Bounds on the magnetization curve of the spin-1 Heisenberg antiferromagnet on the anisotropic honeycomb lattice, J = (1, 1/3)

Spins 1 sit on the infinite anisotropic honeycomb lattice. Its 2D cell has two sites (A1, A2), and A2(−1,0) is A2 shifted by (−1,0) cells. Each cell's three bonds form two symmetry classes:
class 1, J₁ = 1: A1–A2, A1–A2(−1,0) (making chains)
class 2, J₂ = 1/3: A1–A2(0,−1) (making dimers)
H = Σ J Sᵢ·Sⱼ − h Σ Sᶻᵢ counts each bond once, with ħ = 1. Bound the ground-state energy per site e at every h ≥ 0, and the field h* at which all spins become polarized.

Decimal bounds and ranges are rounded outwards (lower ends down, upper ends up). Gaps and the trial energy's size come from the rounded bounds.

Let c₁, c₂ be the mean of ⟨S·S⟩ over each class, and m that of ⟨Sᶻ⟩. Then e = c₁ + (1/6)c₂ − hm. A piece with total spin T has Tᶻ ≤ T, so any rising line under its levels, plotted against T, is an operator inequality in Tᶻ. Averaged over the piece's symmetry copies, it holds for these means in any state. S₁, S₂, … are a piece's spins as listed, and a sum of spins shares its letter with its quantum number.

The bond A1–A2 has levels −2, −1, 1 at T = 0, 1, 2, so c₁ ≥ max[−2, 2m − 2, 4m − 3].
The bond A1–A2(0,−1) likewise gives c₂ ≥ max[−2, 2m − 2, 4m − 3].
(a) On the two-arm star {A1, A2, A2(−1,0)}, K = S₂+S₃ and T = S₁+K give S₁·K = (1/2)T(T+1) − (1/2)K(K+1) − 1. Its lowest level for each T is −2, −3, −1, 2 at T = 0, 1, 2, 3, and Tᶻ averages to 3m. So
  2c₁ ≥ max[−3, 6m − 5, 9m − 7].
(b) On the three-arm star {A1, A2, A2(−1,0), A2(0,−1)}, K = S₂+S₃+S₄ and T = S₁+K give S₁·K = (1/2)T(T+1) − (1/2)K(K+1) − 1. Its lowest level for each T is −2, −3, −4, −1, 3 at T = 0, 1, 2, 3, 4, and Tᶻ averages to 4m. So
  2c₁ + c₂ ≥ max[−4, 12m − 10, 16m − 13].

Minimizing e under these, with c₁ ≤ 1, c₂ ≤ 1 and |m| ≤ 1, gives a broken line:
h | optimal c₁, c₂ | optimal m | e ≥
0 to 4/3 | −3/2, −1 | 1/4 | −5/3 − (1/4)h
4/3 to 7/3 | −4/3, −4/3 | 1/3 | −14/9 − (1/3)h
7/3 to 14/3 | −1, −1 | 1/2 | −7/6 − (1/2)h
above 14/3 | 1, 1 | 1 | 7/6 − h
As e is concave in h, and its slope is at least −1, only the corners need proof, each by a positive combination of the inequalities:
  h = 0: e = (2/3)c₁ + (1/6)(2c₁ + c₂) ≥ −1 − 2/3 = −5/3
  h = 4/3: e = (2/3)(c₁ − 2m) + (1/6)(2c₁ + c₂) ≥ −4/3 − 2/3 = −2
  h = 7/3: e = (c₁ − 2m) + (1/6)(c₂ − 2m) ≥ −2 − 1/3 = −7/3
  h = 14/3: e = (c₁ − 4m) + (1/6)(c₂ − 4m) ≥ −3 − 1/2 = −7/2

Trial states give upper bounds. In the cone state the spins have azimuth 0° at A1, 180° at A2 in every cell, and one polar angle θ. So e ≤ −(7/6) sin²θ + (7/6) cos²θ − h cos θ, which is least at cos θ = (3/14)h, up to 1.
State 1 has A1 down and the rest up: c₁ = −1, c₂ = −1 and m = 0, so e ≤ −7/6.
State 2 has all spins up: c₁ = 1, c₂ = 1 and m = 1, so e ≤ 7/6 − h.

The pieces are added one at a time below. Gaps are relative to 1.166, the size of the trial energy at h = 0. The last column is what the inequalities allow once e is at most the trial energy, before that is rounded.
h | e ≥ from bonds | with (a) | with (b) | e ≤ | gap | m over its saturated value
0 | −2.334 | −1.834 | −1.667 | −1.166 (state 1) | 43% | ≤ 0.50
1 | −2.334 | −2.000 | −1.917 | −1.273 (cone) | 55% | ≤ 0.61
2 | −2.334 | −2.250 | −2.223 | −1.595 (cone) | 54% | ≤ 0.72
3 | −2.667 | −2.667 | −2.667 | −2.130 (cone) | 46% | 0.15 to 0.83
4 | −3.167 | −3.167 | −3.167 | −2.880 (cone) | 25% | 0.33 to 0.93

Above h = 14/3 the lower bound equals the polarized state's energy, so h* ≤ 14/3 < 4.667. The cone is lower than that state up to h = 14/3. So h* = 14/3 exactly.